The transverse-field Ising model on a polyhedron of 4 triangles, 4 quadrilaterals and 4 pentagons, at Γ = 4

With Pauli matrices on 14 sites, H = C − Γ Σ Xᵢ and C = Σ J ZᵢZⱼ over 24 bonds:
J = 1 on 1–3, 2–3, 3–4, 3–5, 6–9, 6–11, 7–14, 8–14, 9–10, 10–11, 12–14, 13–14
J = −1 on 1–2, 1–10, 2–9, 4–5, 4–11, 5–6, 6–7, 7–8, 8–9, 10–13, 11–12, 12–13
Bound the lowest energy E₀.

Bounds are rounded outwards (lower ones down, upper ones up), and the values g(b) are rounded down before they are summed. Errors come from the printed bounds.

C is least, −16, in 18 configurations, such as {1,2,4…13} down, which frustrates 6–9, 6–11, 9–10, 10–11. So −16 − 14×4 = −72 ≤ E₀ ≤ −56, the energy with every X = 1. Give each site half of its bonds' energy, of size at most ½Σ|J|. Xᵢ anticommutes with that, so E₀ ≥ −8×√(4² + 1.5²) − 6×√(4² + 2²) ≥ −61.009.

No off-diagonal element is positive, so E₀ ≥ min Hψ/ψ over configurations, for any ψ > 0 (Barta). Take ψ = r^(C/2) with r = 0.886. If flipping site i raises C by 2bᵢ, then Hψ/ψ = Σ g(bᵢ) with g(b) = −b/2 − 4×0.886ᵇ, which is at least −4.465 at b = 4, −4.283 at 3, −4.14 at 2, −4.044 at 1, −4 at 0, −4.015 at −1, −4.096 at −2, −4.252 at −3, −4.492 at −4. The worst configuration at each value of C:
C | configurations | down spins of the worst | Hψ/ψ
−16 | 18 | {1,2,4…13} | 2g(4) + 8g(3) + 4g(0) ≥ −59.194
−14 | 48 | {1,2,4,5,7,8,9,11,12} | 3g(4) + 3g(3) + 2g(2) + 4g(1) + g(0) + g(−1) ≥ −58.715
−12 | 168 | {1,2,4…9,12,13} | 2g(4) + 4g(3) + 2g(2) + 4g(1) + 2g(−2) ≥ −58.71
−10 | 432 | {1,2,4…12} | g(4) + 6g(3) + g(2) + g(1) + 3g(0) + g(−2) + g(−3) ≥ −58.695
−8 | 728 | {1,2,4…8,12,13} | 3g(4) + 2g(3) + 6g(1) + 2g(−2) + g(−4) ≥ −58.909
−6 | 1200 | {1,2,4,5,7,8,9,12} | 2g(4) + 2g(3) + g(2) + 4g(1) + g(0) + 2g(−1) + g(−2) + g(−4) ≥ −58.43
−4 | 1784 | {2,4…12} | 4g(3) + 2g(2) + 2g(1) + 3g(0) + 2g(−3) + g(−4) ≥ −58.496
−2 | 2224 | {3,6…12} | g(4) + 2g(3) + g(2) + 5g(1) + 3g(−2) + g(−3) + g(−4) ≥ −58.423
0 | 2588 | {1,2,4,5,7,8,12,13} | 2g(4) + 8g(1) + 4g(−4) ≥ −59.25
2 | 2576 | {1,2,4,5,7,8,12} | g(4) + g(2) + 6g(1) + 2g(−1) + g(−2) + 3g(−4) ≥ −58.471
4 | 2072 | {3,6,7,9,10,11,12} | g(4) + 6g(1) + g(0) + 2g(−2) + 2g(−3) + 2g(−4) ≥ −58.409
6 | 1424 | {3,6,7,9,10,11} | g(4) + 5g(1) + 2g(−1) + 2g(−2) + g(−3) + 3g(−4) ≥ −58.635
8 | 760 | {3,6,9,10,11} | g(4) + 4g(1) + 4g(−1) + 5g(−4) ≥ −59.161
10 | 272 | {1,3,6,9,10,11} | g(2) + 2g(1) + 6g(−1) + g(−2) + 4g(−4) ≥ −58.382
12 | 72 | {1,4,6,9,10,11} | 2g(1) + g(0) + 4g(−1) + 2g(−2) + 2g(−3) + 3g(−4) ≥ −58.32
14 | 16 | {1,6,9,10,11} | g(1) + 6g(−1) + 2g(−2) + g(−3) + 4g(−4) ≥ −58.546
16 | 2 | {6,9,10,11} | 8g(−1) + 6g(−4) ≥ −59.072
So Barta's bound is E₀ ≥ −59.25.

The eigenvector certifies −57.59635 ≤ E₀ ≤ −57.59634. It has mean X ≈ 0.97, and weight ≈ 0.0080 on the 18 minima of C. Optimized Barta and Rayleigh bounds, with sizes counted after symmetry, and errors from that upper end relative to the 1.59634 that it gains below −56:
  log ψ ∝ C (1 parameter): −59.223 (102%) and −57.5865 (0.62%)
  a weight per bond (4 parameters): −58.673 (67%) and −57.5879 (0.53%)
  + ZᵢZⱼ at distance 2 (11 parameters, 0.1 s): −57.789 (12%) and −57.59609 (0.016%)
  + all ZᵢZⱼ (16 parameters, 0.1 s): −57.714 (7.4%) and −57.59626 (<0.01%)
  + any function of each bᵢ (21 parameters, 0.1 s): −57.618 (1.4%) and −57.59633 (<0.01%)
Minimizing ⟨H⟩ subject only to ⟨O†O⟩ ≥ 0 needs no enumeration. It gives −57.633 (2.3%; 51 moments) with O spanned by 1 and single Paulis, −57.633 (2.3%; 121 moments) with bond ZZ too and −57.59690 (0.035%; 869 moments, 1 s) with all bond strings.

The two simple lower bounds at other fields, each retuned, with wC shared out among the sites and the rest bounded by C's minimum:
Γ | w | anticommutation ≥ | r | Barta ≥ | E₀ ≤
0.25 | 0.15 | −18.64 | 0.5 | −17.29 | −16.77
1 | 0.5 | −26.49 | 0.6952 | −23.16 | −20.98
3 | 1 | −48.47 | 0.8548 | −46.20 | −44.16
10 | 1 | −142.09 | 0.9515 | −141.32 | −140.61